The three lowest D levels of three bosons on a centre of charge 18, by Lehmann's method

Three identical spinless bosons of unit mass and charge −1 move around a fixed charge Z = 18. In the continuum and in atomic units, H = Σᵢ(pᵢ²/2 − 18/rᵢ) + Σᵢ<ⱼ 1/rᵢⱼ. The sector D has L = 2 and even parity, with multiplets at E₁ ≤ E₂ ≤ …. Enclose E₁, E₂ and E₃.

Bounds and ranges are rounded outwards (lower ends down, upper ends up), with c and η rounded up. Gaps and the last table's ranges come from the printed numbers.

For a large nuclear charge Z, first-order perturbation theory gives:
order as Z → ∞ | configuration | energy | at Z = 18
1 | 1s²3d | −(19/18)Z² + 0.8475Z | −326.75
2 | 1s²4d | −(33/32)Z² + 0.7502Z | −320.62
3 | 1s²5d | −(51/50)Z² + 0.7051Z | −317.79
4 | 1s²6d | −(73/72)Z² + 0.6806Z | −316.25

Lehmann's method needs a proved count of the D levels below some ρ. Bazley's inequality 1/r₁₂ ≥ P(P r₁₂ P)⁻¹P gives solvable Hamiltonians below H, where P projects on pairs from a set of hydrogenic and compact Slater-type orbitals. All omitted orbitals of each l are lowered to the first of them (marked ≥) and feel no repulsion, so the lowest state that uses one is infinitely degenerate, and caps every bound.
orbitals | states | cap (core + omitted orbitals) | E₁ ≥ | E₂ ≥ | E₃ ≥ | E₄ ≥
no repulsion | – | – | −342 | −334.125 | −330.48 | −328.5
1s, 3d–6d | 74 | S + ≥7d at −319.079 | −330.198 | −323.935 | −321.026 | −319.452
1s, 3d–6d + 2 compact | 102 | S + ≥7d at −317.031 | −328.151 | −321.887 | −318.978 | −317.404
1s, 3d–7d + 5 compact | 346 | S + ≥8d at −315.829 | −327.700 | −321.439 | −318.530 | −316.946
1s, 3d–7d + 25 compact | 5254 | S + ≥8d at −315.584 | −327.330 | −321.111 | −318.237 | −316.678
1s, 3d–10d + 25 compact | 7653 | S + ≥11d at −314.391 | −327.324 | −321.099 | −318.218 | −316.651

From above, 500 Gaussians exp(−Σ aᵢⱼ rᵢ·rⱼ) times (uₓ + iu_y)(vₓ + iv_y), with u and v linear in the rᵢ, projected on D, give E₁ ≤ −327.12738, E₂ ≤ −320.90600 and E₃ ≤ −318.0264. E₁ and E₂ are at least 6.0 apart; E₂ and E₃ are at least 2.6 apart; E₃ and E₄ are at least 1.3 apart. So exactly three levels lie below ρ = −316.651.

If (H − x)(H − ρ)/(H + c) is negative on a j-dimensional trial space, with H + c > 0, at least j levels lie between x and ρ. For normalized Ritz vectors ψᵢ with values Uᵢ, the inverse is needed only on Rᵢ = (H − Uᵢ)ψᵢ, and only from above (Goerisch). Split H into kinetic and potential energy, T + V. In this sector H ≥ −327.324, so a dilation gives 0.85T + V ≥ −327.324/0.85. Hence H + c ≥ 0.15(T + 40) for c = 391.1 ≥ 0.15 × 40 + 327.324/0.85. Heat kernels then give a matrix η ≥ ⟨Rᵢ,(T + 40)⁻¹Rⱼ⟩. As (ρ + c)/0.15 ≤ 497, level i loses about 497ηᵢᵢ/(ρ − Uᵢ) while that is well below the spacings. Otherwise a higher vector's loss can drag down the levels beneath it. The proved bounds solve the whole 3×3 problem, in ball arithmetic.
20 Gaussians (2.1 s):
  U₁ = −326.771, ‖R₁‖² = 15700, η₁₁ = 0.313, proved E₁ ≥ −379.6
  U₂ = −320.475, ‖R₂‖² = 16900, η₂₂ = 0.451, proved E₂ ≥ −352.4
  U₃ = −317.450, ‖R₃‖² = 27600, η₃₃ = 0.638, proved E₃ ≥ −339.2
60 Gaussians (6.0 s):
  U₁ = −327.112, ‖R₁‖² = 5040, η₁₁ = 0.0164, proved E₁ ≥ −327.948
  U₂ = −320.891, ‖R₂‖² = 4970, η₂₂ = 0.0145, proved E₂ ≥ −323.28
  U₃ = −318.009, ‖R₃‖² = 4940, η₃₃ = 0.0138, proved E₃ ≥ −321.90
200 Gaussians (38 s):
  U₁ = −327.12724, ‖R₁‖² = 990, loss ≈ 497 × 1.84×10⁻⁴/10.5 = 0.0087, proved E₁ ≥ −327.13595
  U₂ = −320.9058, ‖R₂‖² = 1000, loss ≈ 497 × 2.25×10⁻⁴/4.25 = 0.026, proved E₂ ≥ −320.9322
  U₃ = −318.026, ‖R₃‖² = 1040, loss ≈ 497 × 3.19×10⁻⁴/1.38 = 0.11, proved E₃ ≥ −318.141
500 Gaussians (170 s):
  U₁ = −327.12738, ‖R₁‖² = 154, loss ≈ 497 × 3.07×10⁻⁵/10.5 = 0.0015, proved E₁ ≥ −327.12884
  U₂ = −320.90600, ‖R₂‖² = 187, loss ≈ 497 × 3.77×10⁻⁵/4.26 = 0.0044, proved E₂ ≥ −320.91041
  U₃ = −318.0264, ‖R₃‖² = 199, loss ≈ 497 × 4.78×10⁻⁵/1.38 = 0.017, proved E₃ ≥ −318.0438

Lower bounds with 500 Gaussians, and gaps relative to binding energies of about 14.2, 8.00 and 5.12:
method | E₁ | E₂ | E₃
comparison Hamiltonian | −327.324 (1.4%) | −321.099 (2.4%) | −318.218 (3.7%)
Lehmann without the weight 1/(H + c) | −463 (957%) | −364.9 (550%) | −341.8 (464%)
one vector, ρ = the next comparison level | −327.12975 (0.017%) | −320.91283 (0.085%) | −318.0438 (0.34%)
one vector, ρ = the bound just proved for the level above | −327.12968 (0.016%) | −320.91243 (0.080%) | −318.0438 (0.34%)
all three vectors together | −327.12884 (0.010%) | −320.91041 (0.055%) | −318.0438 (0.34%)
For E₁, moving ρ from −321.099 to −316.651 by including the higher vectors narrows the gap by a factor of 1.6.

The D continuum starts at the lowest S level of two bosons, which a separate calculation puts in [−312.9073, −312.9071]. The best enclosures follow, with each binding energy also written as 128/ν². The last two columns are the trial states', and uncertified.
i | Eᵢ | Eᵢ − E₁ | binding | ν | ⟨Σrᵢ⟩ | repulsion
1 | [−327.12884, −327.12738] | 0 | [14.2200, 14.2218] | [3.00004, 3.00024] | 0.827 | 14.49
2 | [−320.91041, −320.90600] | [6.2169, 6.2229] | [7.9987, 8.0034] | [3.9991, 4.0004] | 1.48 | 12.94
3 | [−318.0438, −318.0264] | [9.083, 9.103] | [5.119, 5.137] | [4.9917, 5.0005] | 2.33 | 12.22